The saturation field of the Hubbard model on the two-leg ladder

Spin-½ electrons move on an infinite one-dimensional lattice with sites A and B in each cell. Each cell's bonds, with the far end's cell offset in brackets, are of two types:
  α (legs): A–A(1), B–B(1)
  β (rungs): A–B
Each site has three bonds.

  H = −Σ_bonds t T_ij + Σ_sites (U/2) q_i²,

with T_ij = Σ_σ (c†_iσ c_jσ + h.c.) and q_i = n_i − 1. Here t = 1 and U = 2. There is n = 1 electron per site. A field adds −ω times the total Sᶻ. What is the least ω = ω_c at which the state with all spins up is a ground state?

Bounds are rounded outwards (lower ones down, upper ones up), and Lanczos's values of Δ up. Percentages come from the printed bounds.

A lower bound on ω_c. The polarized state cannot hop, and is an eigenstate of H with energy 0 per site. If one flipped spin changes H by Δ, a dilute gas of them wins for ω < −Δ. Apply S⁻_A − S⁻_B, summed over the cells R with phase exp(ikR) at k = π. Lanczos's recursion from this state has the diagonal elements 0, 2, 2, 2, 2 and squared couplings 12, 40/3, 124/15, 1212/155. Two vectors give Δ = 1 − √(1 + 12) ≤ −2.6055, and further ones −3.6489, −3.9545 and −4.0517.
A larger basis has every configuration, up to translation, that H reaches in a few steps from a flip within one site. With 96 of them, the lowest Δ is about −1.236 at k = 0, −1.602 at π/6, −2.332 at π/3, −3.066 at π/2, −3.657 at 2π/3, −4.035 at 5π/6 and −4.165 at π. At k = π the proved bounds are:
steps | configurations | ω_c is at least
1 | 8 | 2.6055
2 | 16 | 3.6581
3 | 24 | 3.9693
4 | 32 | 4.0782
6 | 48 | 4.1440
9 | 72 | 4.1623
12 | 96 | 4.1651
The flip can also fall apart. A hole at k = π changes H by at most −2.0000, and a distant down electron at k = 0 by at most −2.0000, so ω_c ≥ 4, which is no better.

An upper bound. Spread the terms of one cell of H − ωSᶻ over equivalent places in a cluster operator h, or in several (I, II, …). The whole is then a positive sum of symmetric copies of these, so if all spins up is lowest in each, it is an exact ground state. The table has the least ω for which this was proved, with each type of term's total shared equally and with the shares optimized. In equal sharing, each of several clusters counts once for every symmetric copy that it has per cell. All sites are equivalent. Sites are named by position, so B1 is site B of cell 1.
row | sites | bonds | equal weights | optimized | excess over 4.1651 | seconds
(a) | A0 B0; A0 A1 | 1β; 1α | 5.083 | 5.083 | 22% | <0.1
(b) | A0 B0 A1 | 1α 1β | 5.647 | 4.773 | 15% | <0.1
(c) | A0 B0 A1 B1 | 2α 2β | 4.630 | 4.630 | 11% | <0.1
(d) | A0 A1 B1 A2 | 2α 1β | 5.697 | 4.606 | 11% | <0.1
(e) | A0 B0 A1 B1 A2 | 3α 2β | 4.940 | 4.510 | 8.3% | 0.3
(f) | A0 B0 A1 B1 A2 B2 | 4α 3β | 4.734 | 4.441 | 6.6% | 0.6
(g) | A0 B0 A1 B1 A2 B2 A3 | 5α 3β | 4.933 | 4.389 | 5.4% | 3

Row (a), with sites numbered from 1 as listed, has bonds β 12 in I and α 12 in II. At ω = 5.09, take
  h on I = −T_12 + 0.667(q_1² + q_2²)/2 − 3.393(Sᶻ_1 + Sᶻ_2)/2.
  h on II = −2 T_12 + 1.333(q_1² + q_2²)/2 − 6.787(Sᶻ_1 + Sᶻ_2)/2.
All spins up has −1.6965 and −3.3935. With Sᶻ lower by ½, 1, 3/2, … the lowest levels exceed that by about 0.18, 0.002, 1.88, 3.39 on I; 0.36, 0.005, 3.76, 6.79 on II. So ω_c ≤ 5.09. The table's 5.083 has a separate certificate, not shown, with less rounded coefficients.

Row (b) has bonds α 13, β 12. At ω = 4.78, take
  h = −2 T_13 − T_12 + 1.386 q_1² − 0.053 q_2² + 0.667 q_3² − 4.777 Sᶻ_1 − 1.596 Sᶻ_2 − 3.187 Sᶻ_3.
All spins up has −4.78. The levels exceed that by about 0.16, 0.005, 1.03, 1.99, 6.37, 9.56. So ω_c ≤ 4.78. The table's 4.773 has a separate certificate.

Row (e) has bonds α 13 24 35, β 12 34. At ω = 4.51, take
  h = −1.018 T_13 − 0.069 T_24 − 0.913 T_35 − 0.09 T_12 − 0.91 T_34 + 0.345 q_1² − 0.083 q_2² + 1.178 q_3² + 0.304 q_4² + 0.256 q_5² − 1.672 Sᶻ_1 − 0.24 Sᶻ_2 − 4.27 Sᶻ_3 − 1.463 Sᶻ_4 − 1.375 Sᶻ_5.
All spins up has −4.51. The levels exceed that by about 0.0001, 0.0003, 0.08, 0.29, 1.13, 1.67, 2.60, 3.13, 6.65, 9.02. So ω_c ≤ 4.51.

Row (f) has bonds α 13 24 35 46, β 12 34 56. At ω = 4.45, take
  h = −2(T_13 + T_24 + T_35 + T_46)/4 − 0.184(T_12 + T_56)/2 − 0.816 T_34 + 0.595(q_1² + q_2² + q_5² + q_6²)/4 + 1.405(q_3² + q_4²)/2 − 3.538(Sᶻ_1 + Sᶻ_2 + Sᶻ_5 + Sᶻ_6)/4 − 5.362(Sᶻ_3 + Sᶻ_4)/2.
All spins up has −4.45. The levels exceed that by about 0.07, 0.003, 0.40, 0.68, 1.11, 1.40, 1.92, 2.34, 3.68, 4.67, 7.09, 8.90. So ω_c ≤ 4.45. The table's 4.441 has a separate certificate.

Row (g) is best, and equal weights reach only 4.63. Result: 4.1651 ≤ ω_c ≤ 4.389. So no larger complex can lie more than 0.2239 per flip below the best of the trial states. The upper bound comes from row (g), by a separate certificate that is not shown.